Local-energy lower bounds in the ¹S sector of (μ⁻, μ⁻, ⁷Li)

Particles 1 and 2 are muons of mass 1, and 3 is a ⁷Li nucleus of mass 61.84, idealized as nonrelativistic point charges in continuous space. With ħ, e and the muon's mass set to 1,
H = p₁²/2 + p₂²/2 + p₃²/123.68 − 3/r₁ − 3/r₂ + 1/r₁₂,
where r₁ and r₂ are measured from particle 3 and p₃ = −p₁ − p₂.
The ¹S sector has L = 0, even parity and symmetry in the positions of 1 and 2. Its continuum starts at E∞ = −4.42838956…, the 1s energy of (μ⁻, ⁷Li), whose reduced mass is about 0.9841. Bound the bottom E₁ of its spectrum from below without knowing any higher level, with gaps relative to the binding energy B = E∞ − E₁.

Bounds and the final range are rounded outwards (lower ends down, upper ends up). Gaps come from the printed numbers.

Barta's inequality. Take φ = exp(−S), which needn't be normalizable. Writing ψ = φf gives ⟨H⟩ = ∫ |φ|² Σᵢ|∇ᵢf|²/(2mᵢ) + ⟨Hφ/φ⟩, so E₁ is at least the infimum of the local energy Hφ/φ = V + Σᵢ(ΔᵢS − |∇ᵢS|²)/(2mᵢ). The poles of the potential V cancel if S's slope in each distance is exactly that pair's reduced mass times its attraction, here (1546/1571) × 3 and −0.5 × 1. That gives S₀ ≈ 2.95226r₁ + 2.95226r₂ − 0.5r₁₂ and, with θᵢ the angle at particle i,
Hφ/φ ≈ −9.107 + 1.476 cos θ₁ + 1.476 cos θ₂ − 0.141 cos θ₃.
This is least on a straight line, since a stationary triangle would need all three cosines' coefficients to share a strict sign. With particle 1, 2 or 3 in the middle it is −9.248, −9.248 or −6.014, so E₁ ≥ −9.25. Dropping the repulsion and p₃² gives −9, which is better. From above, 145 Hylleraas terms give E₁ ≤ −7.15985, which sets the scale B ≈ 2.731.

Cubic corrections. Take S = S₀ + P/(ℓ² + r₁² + r₂²) with ℓ = 1, where the cubic P leaves those slopes unchanged wherever two particles meet. Hφ/φ is concave in P, so the best P solves a convex problem. Its terms were dropped one at a time, always the one least missed on a sample of triangles. The table admits them in the reverse order, and gives the best bound so far:
term added | E₁ ≥ | gap/B
r₁₂² | −9.25 | 0.77
(r₁³ + r₂³) | −8.36 | 0.44
(r₁ + r₂)(r₁r₂ − r₁₂²) | −8.016 | 0.31
r₁₂³ | −8.016 | 0.31
[r₁r₂(r₁ + r₂ − r₁₂) + r₁₂(r₁² + r₂²)/2] | −7.76 | 0.22
(r₁² + r₂²) | −7.718 | 0.20
With all the terms, ℓ = 0.2 gives −7.93, ℓ = 0.5 gives −7.785 and ℓ = 3 gives −7.876.

Certificates. Clearing denominators turns Hφ/φ − E into a polynomial of degree 11, and its Bernstein coefficients are checked to be nonnegative on boxes of size and shape that cover all triangles, however large. With P's coefficients rounded, which can cost a little,
P = 0.38r₁₂² − 0.73(r₁³ + r₂³) proves E₁ ≥ −8.37;
P = 0.3r₁₂² − 0.37(r₁³ + r₂³) − 0.093(r₁ + r₂)(r₁r₂ − r₁₂²) proves E₁ ≥ −8.021;
P = 0.16(r₁² + r₂²) + 0.23r₁₂² − 0.63(r₁³ + r₂³) − 0.22r₁₂³ − 0.35(r₁ + r₂)(r₁r₂ − r₁₂²) + 0.44[r₁r₂(r₁ + r₂ − r₁₂) + r₁₂(r₁² + r₂²)/2] proves E₁ ≥ −7.736. On a few triangles, the local energy of S₀ compares as follows with that for the last P, whose three parts use the unrounded slopes:
r₁, r₂, r₁₂ | Hφ/φ for S₀ | S's three slopes | V | terms linear in S | quadratic term | Hφ/φ
0.3, 0.6, 0.3 | −9.25 | 2.95, 2.70, −0.302 | −11.6667 | 12.5333 | −8.4109 | −7.5443
0.3, 1.5, 1.2 | −9.25 | 3.00, 2.31, −0.0717 | −11.17 | 11.59 | −7.46 | −7.04
0.3, 1.5, 1.8 | −6.01 | 3.05, 2.37, −0.118 | −11.44 | 11.75 | −6.84 | −6.53
0.6, 3, 3 | −7.53 | 3.06, 2.26, −0.0881 | −5.67 | 5.85 | −7.13 | −6.95
1.2, 1.5, 0.3 | −9.25 | 2.79, 2.54, −0.358 | −1.17 | 1.75 | −7.58 | −7.00
1.8, 2.4, 3 | −7.04 | 2.75, 2.43, −0.0661 | −2.58 | 2.24 | −6.61 | −6.95

What holds the cubic bound down at ℓ = 1. The dual optimum (uncertified) is a distribution over the triangles where Hφ/φ is least, here with r₁ ≤ r₂. Each row merges nearby triangles and shows the heaviest:
weight | r₁, r₂, r₁₂
54% | 0.66, 0.66, 1.12
28% | 0.094, 0.469, 0.375 (flat)
15% | infinitely large, as 0.25 : 1.00 : 0.75 (flat)
3% | 0.003, 0.535, 0.532 (flat)
< 1% | all others

Higher degrees. Take S = S₀ + P/(ℓ² + r₁² + r₂²)ⁿ, with P of degree 2n + 1 and ℓ from a coarse scan:
n | coefficients | ℓ | E₁ ≥ | gap/B | seconds
1 | 6 | 1 | −7.718 | 0.20 | 0.3
2 | 23 | 0.7 | −7.2531 | 0.034 | 2
3 | 55 | 0.5 | −7.1813 | 0.0079 | 9
4 | 106 | 0.7 | −7.16389 | 0.0015 | 30
So −7.16389 ≤ E₁ ≤ −7.15985. The binding energy lies between 2.73146 and 2.73551.